Choosing moments to bound the energy of a C₂₄H₁₈ hydrocarbon with four hexagons in the Hubbard model

The molecule is C₂₄H₁₈, with the SMILES C(=Cc1ccc2ccccc2c1)c1ccc(-c2ccccc2)cc1. Its 24 carbons, numbered in that order, have one π orbital each, and the 27 bonds are 1–2–…–12, 13–14–…–22, 23–24, 1–13, 3–12, 6–11, 13–24, 16–23 and 17–22. The Hamiltonian is H = −t Σ hᵢⱼ + U Σ nᵢ↑nᵢ↓, where hᵢⱼ = Σσ (c†ᵢσ cⱼσ + h.c.) hops along a bond. Here t = 1 and U = 1.5, so energies are in units of t.

E₀ is the lowest energy of this finite lattice model with 24 π electrons. Which of nine families of constraints raise a lower bound on it most cheaply?

Bounds are rounded outwards (lower ones down, upper ones up). Unless stated otherwise, gaps and percentages come from the printed numbers.

The Hückel levels are ±2.357, ±2.300, ±2.023, ±1.799, ±1.502, ±1.327, ±1.165, ±1 (twice), ±0.895, ±0.682 and ±0.429, so 24 free electrons close a shell below a gap of 0.858, at a total of −32.96. With the interaction, the best determinant found gives E₀ ≤ −23.958, and a matrix-product state of bond dimension 200 gives E₀ ≤ −24.848. Their difference, 0.890, serves as the correlation energy.

A ground state makes the matrix ⟨A†B⟩ positive semidefinite for A, B in any list of operators, and has ⟨A†(Σnᵢ − 24)⟩ = 0, so the least ⟨H⟩ under these conditions is a lower bound. The first list has 1, cᵢσ, nᵢ, nᵢ↑nᵢ↓, cᵢ↑cᵢ↓, the spins Sᵢ and their adjoints. Averaging over spin rotations, particle–hole conjugation and the four permutations of the atoms that preserve H leaves 906 unknown moments, and the bound is −32.959, which up to rounding is no better than dropping the interaction. No state has the optimal moments found. They make atom 3 empty, single and double with probabilities p₀ = 0.000, p₁ = 1.000 and p₂ = 0.000, for which Cauchy–Schwarz limits √(⟨h₂₃⟩² + ⟨h₃₄⟩² + ⟨h₃,₁₂⟩²) to √(8p₁)(√p₀ + √p₂) = 0.00, yet they have √(0.875² + 1.084² + 1.302²) = 1.91.

At atom 3 the equations of motion are
  [c₃↑, H] = −c₂↑ − c₄↑ − c₁₂↑ + 1.5n₃↓c₃↑,
  [n₃↓c₃↑, H] = 1.5n₃↓c₃↑ − (n₃↓c₂↑ − S⁻₃c₂↓ + c†₂↓c₃↑c₃↓) − (n₃↓c₄↑ − S⁻₃c₄↓ + c†₄↓c₃↑c₃↓) − (n₃↓c₁₂↑ − S⁻₃c₁₂↓ + c†₁₂↓c₃↑c₃↓).
They suggest some of these nine candidates, each taken together with adjoints, spin-rotated images and i ↔ j:
- Hubbard operators: nᵢ↓cᵢ↑ on the 24 atoms
- bond hops: c†ᵢσ cⱼσ′ on the 27 bonds
- spin-dressed electrons: Sᶻᵢcⱼ↑ + S⁻ᵢcⱼ↓ on the 27 bonds
- charge-dressed electrons: nᵢcⱼ↑ on the 27 bonds
- spin twists: Sᵢ×Sⱼ on the 27 bonds
- spin-dressed Hubbard operators: Sᶻᵢ(nⱼ↓ − ½)cⱼ↑ + S⁻ᵢ(nⱼ↑ − ½)cⱼ↓ on the 27 bonds
- distant spin dressings: Sᶻᵢcₖ↑ + S⁻ᵢcₖ↓ on the 36 pairs i, k two bonds apart
- two-site density matrices: ρ ⪰ 0 on the 27 bonds
- three-site density matrices: ρ ⪰ 0 on the 36 connected triples

Each round tries every candidate left. The table gives the share of the remaining gap that it closes, and in brackets the moments that it adds. Of those that close at least 2% and a third of the round's largest share, the best per added moment is kept. A row ends when its family is kept, and too large means over 3500 moments. Nothing tried in round 4 reaches 2%, so we stop there. Figures for sets whose bounds aren't printed use unrounded values.

candidate | round 1 | round 2 | round 3 | round 4
Hubbard operators | 93% (286)
bond hops | 79% (1249) | 0% (1249) | too large | too large
spin-dressed electrons | 0% (824) | 53% (1193)
charge-dressed electrons | 55% (824) | 23% (1193) | too large | too large
spin twists | 0% (222) | 0% (222) | 0.5% (222) | 0% (193)
spin-dressed Hubbard operators | 0% (878) | 22% (1193) | too large | too large
distant spin dressings | 0% (1220) | 26% (1724) | too large | too large
two-site density matrices | 28% (21) | 0% (0) | 0% (0) | 0% (0)
three-site density matrices | 64% (1013) | 10% (938) | 5% (801)

round | added | moments | largest block | seconds for the kept set | E₀ ≥ | gap/correlation energy
1 | Hubbard operators | 1192 | 40 | 0.7 | −25.436 | 66%
2 | spin-dressed electrons | 2385 | 82 | 5.1 | −25.127 | 31%
3 | three-site density matrices | 3186 | 82 | 21 | −25.112 | 30%

The spin-dressed electrons work together with the Hubbard operators: they raise the bound by under 0.001 in round 1, but by 0.309 in round 2. Once the Hubbard operators are in, the gain from bond hops falls from 6.375 to under 0.001. Leaving one family out of the final set multiplies its gap by 3.8 (Hubbard operators), 2.0 (spin-dressed electrons) and 1.06 (three-site density matrices).

Here are some uncertified moments of the optima found, beside the symmetry-averaged trial state's. Spin correlations are left out where the energy needn't fix them yet.

moment | round 1 | round 2 | round 3 | trial state
⟨n₁↑n₁↓⟩ | 0.159 | 0.176 | 0.178 | 0.190
⟨n₂↑n₂↓⟩ | 0.158 | 0.176 | 0.178 | 0.190
⟨n₃↑n₃↓⟩ | 0.184 | 0.199 | 0.200 | 0.209
⟨n₄↑n₄↓⟩ | 0.168 | 0.183 | 0.184 | 0.197
⟨n₅↑n₅↓⟩ | 0.167 | 0.183 | 0.184 | 0.196
⟨n₆↑n₆↓⟩ | 0.184 | 0.200 | 0.200 | 0.211
⟨n₇↑n₇↓⟩ | 0.167 | 0.183 | 0.184 | 0.196
⟨h₁₂⟩ | 1.453 | 1.505 | 1.508 | 1.568
⟨h₁,₁₃⟩ | 0.925 | 0.894 | 0.896 | 0.843
⟨h₂₃⟩ | 0.918 | 0.888 | 0.891 | 0.838
⟨h₃₄⟩ | 1.052 | 1.058 | 1.055 | 1.060
⟨h₃,₁₂⟩ | 1.195 | 1.234 | 1.232 | 1.278
⟨h₄₅⟩ | 1.400 | 1.418 | 1.422 | 1.439
⟨h₅₆⟩ | 1.055 | 1.058 | 1.058 | 1.056
⟨S₁·S₂⟩ | – | −0.342 | −0.328 | −0.338
⟨S₁·S₁₃⟩ | – | −0.129 | −0.118 | −0.089
⟨S₂·S₃⟩ | – | −0.129 | −0.117 | −0.088
⟨S₃·S₄⟩ | – | −0.165 | −0.155 | −0.142
⟨S₃·S₁₂⟩ | – | −0.225 | −0.211 | −0.213
⟨S₄·S₅⟩ | – | −0.289 | −0.282 | −0.275

With the multipliers checked in interval arithmetic, the families kept give −25.112 ≤ E₀ ≤ −24.848.